Anticommutation bounds for the Kitaev–Heisenberg model on a 14-site fragment of the honeycomb lattice

With Pauli matrices X, Y, Z on 14 sites, H is the sum of
2XᵢXⱼ + YᵢYⱼ + ZᵢZⱼ on i–j = 2–3, 5–6, 7–9, 11–12, 13–14
XᵢXⱼ + 2YᵢYⱼ + ZᵢZⱼ on i–j = 3–4, 5–7, 8–10, 9–12
XᵢXⱼ + YᵢYⱼ + 2ZᵢZⱼ on i–j = 1–2, 4–5, 6–8, 9–10, 11–14
Bound its lowest eigenvalue E₀.

Bounds, including those on the stars' eigenvalues, are rounded outwards (lower ones down, upper ones up). Percentages come from the printed bounds.

The 42 terms alone give E₀ ≥ −14×2 − 28×1 = −56. If strings P anticommute in pairs, (Σ cP)² = Σ c². Split H into such groups, and add up their minima:
  2X₂X₃ + 2Y₃Y₄ ≥ −√8
  Y₂Y₃ + 2Z₁Z₂ ≥ −√5
  Z₂Z₃ + Y₁Y₂ ≥ −√2
  2X₅X₆ + 2Y₅Y₇ + 2Z₄Z₅ ≥ −√12
  Y₅Y₆ + Z₅Z₇ + X₄X₅ ≥ −√3
  Z₅Z₆ + X₅X₇ + Y₄Y₅ ≥ −√3
  2X₇X₉ + 2Y₉Y₁₂ + 2Z₉Z₁₀ ≥ −√12
  Y₇Y₉ + Z₉Z₁₂ + X₉X₁₀ ≥ −√3
  Z₇Z₉ + X₉X₁₂ + Y₉Y₁₀ ≥ −√3
  2X₁₁X₁₂ + Y₁₁Y₁₄ ≥ −√5
  2X₁₃X₁₄ + 2Z₁₁Z₁₄ ≥ −√8
  Y₁₃Y₁₄ + X₁₁X₁₄ ≥ −√2
  X₈X₁₀ + Y₆Y₈ ≥ −√2
  2Y₈Y₁₀ + 2Z₆Z₈ ≥ −√8
  Z₈Z₁₀ + X₆X₈ ≥ −√2
  the 6 terms left, one by one, ≥ −6
So E₀ ≥ −3×√8 − 2×√5 − 4×√2 − 2×√12 − 4×√3 − 6×1 ≥ −38.471.

Halving some terms between two groups does better:
  X₂X₃ + 2Y₃Y₄ ≥ −√5
  X₂X₃ + 2Z₁Z₂ ≥ −√5
  0.5Y₂Y₃ + Z₃Z₄ ≥ −√1.25
  0.5Y₂Y₃ + X₁X₂ ≥ −√1.25
  0.5Z₂Z₃ + X₃X₄ ≥ −√1.25
  0.5Z₂Z₃ + Y₁Y₂ ≥ −√1.25
  2X₅X₆ + 2Y₅Y₇ + 2Z₄Z₅ ≥ −√12
  Y₅Y₆ + Z₅Z₇ + X₄X₅ ≥ −√3
  Z₅Z₆ + X₅X₇ + Y₄Y₅ ≥ −√3
  2X₇X₉ + 2Y₉Y₁₂ + 2Z₉Z₁₀ ≥ −√12
  Y₇Y₉ + Z₉Z₁₂ + X₉X₁₀ ≥ −√3
  Z₇Z₉ + X₉X₁₂ + Y₉Y₁₀ ≥ −√3
  2X₁₁X₁₂ + Z₁₁Z₁₄ ≥ −√5
  Y₁₁Y₁₂ + 0.5X₁₁X₁₄ ≥ −√1.25
  Z₁₁Z₁₂ + 0.5Y₁₁Y₁₄ ≥ −√1.25
  2X₁₃X₁₄ + Z₁₁Z₁₄ ≥ −√5
  Y₁₃Y₁₄ + 0.5X₁₁X₁₄ ≥ −√1.25
  Z₁₃Z₁₄ + 0.5Y₁₁Y₁₄ ≥ −√1.25
  X₈X₁₀ + Y₆Y₈ ≥ −√2
  2Y₈Y₁₀ + 2Z₆Z₈ ≥ −√8
  Z₈Z₁₀ + X₆X₈ ≥ −√2
So E₀ ≥ −4×√5 − 8×√1.25 − 2×√12 − 4×√3 − 2×√2 − √8 ≥ −37.402.

Or split H into stars, each with half of each of one site's bonds. Their lowest eigenvalues are at least −2 for {1,13}, −2.68 for {2,3,4,6,7,8,10,11,12,14} and −3.346 for {5,9}, so E₀ ≥ −37.492.

From above, take a stabilizer state with X₅X₆ = Y₅Y₆ = X₇X₉ = Y₇Y₉ = X₁₁X₁₂ = Y₁₁Y₁₂ = X₁₃X₁₄ = Y₁₃Y₁₄ = X₃X₄ = Y₃Y₄ = X₈X₁₀ = Y₈Y₁₀ = X₁X₂ = Y₁Y₂ = −1. Then Z₅Z₆ = −X₅X₆·Y₅Y₆ = −1, Z₇Z₉ = −X₇X₉·Y₇Y₉ = −1, Z₁₁Z₁₂ = −X₁₁X₁₂·Y₁₁Y₁₂ = −1, Z₁₃Z₁₄ = −X₁₃X₁₄·Y₁₃Y₁₄ = −1, Z₃Z₄ = −X₃X₄·Y₃Y₄ = −1, Z₈Z₁₀ = −X₈X₁₀·Y₈Y₁₀ = −1 and Z₁Z₂ = −X₁X₂·Y₁Y₂ = −1. The other 21 terms average 0, as each anticommutes with one of these (X₂X₃ with Y₃Y₄, Y₂Y₃ with X₃X₄, Z₂Z₃ with X₃X₄, X₅X₇ with Y₅Y₆, Y₅Y₇ with X₅X₆, Z₅Z₇ with X₅X₆, X₉X₁₂ with Y₇Y₉, Y₉Y₁₂ with X₇X₉, …). So E₀ ≤ −7×2 − 14×1 = −28.

A Lanczos vector on 16,384 states certifies E₀ ≤ −33.57478. Relative to that upper bound, the groups are 11% off, the stars 12% and the stabilizer state 17%. A moment bound minimizes ⟨H⟩ requiring only ⟨O†O⟩ ≥ 0, for O in the span of 1 and:
  the 42 single Paulis (273 moments after symmetry): no gain over −56
  the 42 terms, knowing only which anticommute (Lovász): E₀ ≥ −37.312, 11% off
  the terms, with their true products (765 moments, 0.4 s): E₀ ≥ −36.153, 7.7% off
  + all strings on a site or bond (1848 moments, 2 s): E₀ ≥ −34.224, 1.9% off

Uncertified means of each type of term:
term | Lovász | last relaxation | a ground state
XX on 2–3, 5–6, 7–9, … | −0.690 | −0.656 | −0.653
YY on 2–3, 5–6, 7–9, … | −0.690 | −0.622 | −0.628
ZZ on 2–3, 5–6, 7–9, … | −0.690 | −0.637 | −0.635
XX on 3–4, 5–7, 8–10, … | −0.671 | −0.599 | −0.586
YY on 3–4, 5–7, 8–10, … | −0.671 | −0.618 | −0.603
ZZ on 3–4, 5–7, 8–10, … | −0.671 | −0.602 | −0.588
XX on 1–2, 4–5, 6–8, … | −0.638 | −0.570 | −0.549
YY on 1–2, 4–5, 6–8, … | −0.638 | −0.560 | −0.543
ZZ on 1–2, 4–5, 6–8, … | −0.638 | −0.597 | −0.575